The order of the levels of a model metal cluster of 198 electrons with a flat centre

In the continuum in three dimensions, H = −½∇² + V(r) in atomic units, with V(r) = −0.22/(1 + e^((r − 23)/0.8)). The parameters are round model values. A level's label starts with its number of radial nodes plus one. In what order do the bound levels come, as 198 spin-½ particles fill them, and how short a proof does each step have?

Bounds are rounded outwards (lower ones down, upper ones up), and each staircase's heights away from the curve that it bounds, sometimes with an extra margin. Gaps between levels come from the printed numbers.

At a fixed energy ε, the reduced radial function obeys w″ = Qw, with Q = ℓ(ℓ + 1)/r² + 2(V − ε). By Sturm's theorem its zeros count the sector's levels below ε, and raising Q can only remove zeros. So a staircase above Q can prove that one level is below ε, and a staircase below Q that the next is above. The table lists consecutive levels from a validated integration, leaving out the deepest, with the running number of states. It then gives the gap to the next level, between the middles of their intervals and relative to the lower one's binding energy, a separating ε, and the fewest steps found for the two staircases, with at most 60 each and round radii.

level | E between | states | gap | ε | steps
2f | −0.12556 and −0.12555 | 106 | 2.4% | – | none found
1i | −0.12254 and −0.12253 | 132 | 4.2% | – | none found
3p | −0.11745 and −0.11744 | 138 | 13% | −0.11 | 19 + 16
2g | −0.10179 and −0.10178 | 156 | 1.1% | – | none found
1j | −0.10070 and −0.10069 | 186 | 9.9% | −0.096 | 24 + 32
3d | −0.09070 and −0.09069 | 196 | 4.9% | – | none found
4s | −0.08630 and −0.08629 | 198 | 11% | −0.082 | 9 + 20
1k | −0.077006 and −0.077005 | 232 | 0.99% | – | none found
2h | −0.076246 and −0.076245 | 254 | 18% | −0.069 | 24 + 29
3f | −0.06247 and −0.06246 | 268 | – | – | –
In this model the 198 particles close the 4s shell, at least 0.00928 below 1k.

Two of these pairs of staircases are written out below. On a step of height ±k², let a be k times its length. Then y = w′/w becomes k(y + k tanh a)/(k + y tanh a) for +k², and k(y − k tan a)/(k + y tan a) for −k². w starts at zero, and the last step adds a zero if it's entered with y < −k. A wall is an infinitely high step, which starts w at zero or ends the count. Each row gives the radius where a step ends, its height (proved in interval arithmetic), a, the new y and the zeros so far. The proof itself uses unrounded a and y.

For 3p < −0.11, Q = 2/r² + 0.22 − 0.44/(1 + e^(1.25(r − 23))), and a staircase above Q must give at least three zeros:
r | height | a | y | zeros
0.9 | wall | – | ∞ | 0
1.65 | 2.25 | 1.125 | 1.853 | 0
2.3 | 0.515 | 0.4665 | 1.020 | 0
2.9 | 0.159 | 0.2392 | 0.6956 | 0
3.5 | 0.018 | 0.08050 | 0.4987 | 0
4.1 | −0.056 | 0.1420 | 0.3572 | 0
4.7 | −0.101 | 0.1907 | 0.2431 | 0
5.4 | −0.129 | 0.2514 | 0.1285 | 0
6.1 | −0.151 | 0.2720 | 0.01845 | 0
7.2 | −0.166 | 0.4482 | −0.1737 | 0
11.5 | −0.181 | 1.829 | 0.5641 | 1
20 | −0.204 | 3.839 | 0.09067 | 2
21 | −0.182 | 0.4266 | −0.09414 | 2
21.5 | −0.157 | 0.1981 | −0.1824 | 2
22 | −0.117 | 0.1710 | −0.2660 | 2
22.5 | −0.062 | 0.1245 | −0.3430 | 2
23 | 0.004 | 0.03162 | −0.4115 | 2
24 | 0.126 | 0.3550 | −0.4803 | 2
∞ | 0.223 | – | k ≈ 0.4722 | 3

For 2g > −0.11, Q = 20/r² + 0.22 − 0.44/(1 + e^(1.25(r − 23))), and a staircase below Q must give at most one zero:
r | height | a | y | zeros
6.8 | 0.212 | 3.131 | 0.4622 | 0
8.2 | 0.077 | 0.3885 | 0.3495 | 0
9.2 | 0.016 | 0.1265 | 0.2711 | 0
10 | −0.021 | 0.1159 | 0.2088 | 0
11 | −0.055 | 0.2345 | 0.1260 | 0
12 | −0.082 | 0.2864 | 0.03686 | 0
13 | −0.102 | 0.3194 | −0.06623 | 0
14 | −0.118 | 0.3435 | −0.2031 | 0
15.5 | −0.137 | 0.5552 | −0.6560 | 0
21 | −0.163 | 2.221 | −0.03970 | 1
22 | −0.142 | 0.3768 | −0.1970 | 1
22.5 | −0.081 | 0.1423 | −0.2640 | 1
23 | −0.028 | 0.08367 | −0.3204 | 1
23.5 | 0.037 | 0.09618 | −0.3594 | 1
24.5 | 0.102 | 0.3194 | −0.3997 | 1
∞ | 0.194 | – | k ≈ 0.4405 | 1

For 4s < −0.082, Q = 0.164 − 0.44/(1 + e^(1.25r − 28.75)), and a staircase above Q must give at least four zeros:
r | height | a | y | zeros
18 | −0.275 | 9.439 | 36.16 | 3
20.5 | −0.257 | 1.267 | 0.1509 | 3
21.5 | −0.217 | 0.4658 | −0.07158 | 3
22 | −0.177 | 0.2104 | −0.1675 | 3
22.5 | −0.122 | 0.1746 | −0.2503 | 3
23 | −0.055 | 0.1173 | −0.3179 | 3
23.5 | 0.011 | 0.05244 | −0.3714 | 3
24 | 0.067 | 0.1294 | −0.4146 | 3
∞ | 0.165 | – | k ≈ 0.4062 | 4

For 1k > −0.082, Q = 72/r² + 0.164 − 0.44/(1 + e^(1.25(r − 23))), and a staircase below Q must give no zeros:
r | height | a | y | zeros
12 | 0.2239 | 5.678 | 0.4732 | 0
13.5 | 0.119 | 0.5174 | 0.3856 | 0
14.5 | 0.0664 | 0.2577 | 0.3272 | 0
15.5 | 0.0237 | 0.1539 | 0.2647 | 0
16 | 0.0053 | 0.03640 | 0.2361 | 0
16.5 | −0.0115 | 0.05362 | 0.2060 | 0
17 | −0.0267 | 0.08170 | 0.1746 | 0
17.5 | −0.0405 | 0.1006 | 0.1419 | 0
18 | −0.053 | 0.1151 | 0.1076 | 0
18.5 | −0.0641 | 0.1266 | 0.07151 | 0
19 | −0.0737 | 0.1357 | 0.03323 | 0
19.5 | −0.0812 | 0.1425 | −0.007519 | 0
21.5 | −0.0868 | 0.5892 | −0.2080 | 0
22 | −0.0618 | 0.1243 | −0.2670 | 0
22.5 | −0.0293 | 0.08559 | −0.3252 | 0
23 | 0.0196 | 0.07000 | −0.3765 | 0
23.5 | 0.0801 | 0.1415 | −0.4142 | 0
24.5 | 0.1409 | 0.3754 | −0.4626 | 0
35 | 0.2227 | 4.955 | 0.4672 | 0
∞ | 0.1639 | – | k ≈ 0.4048 | 0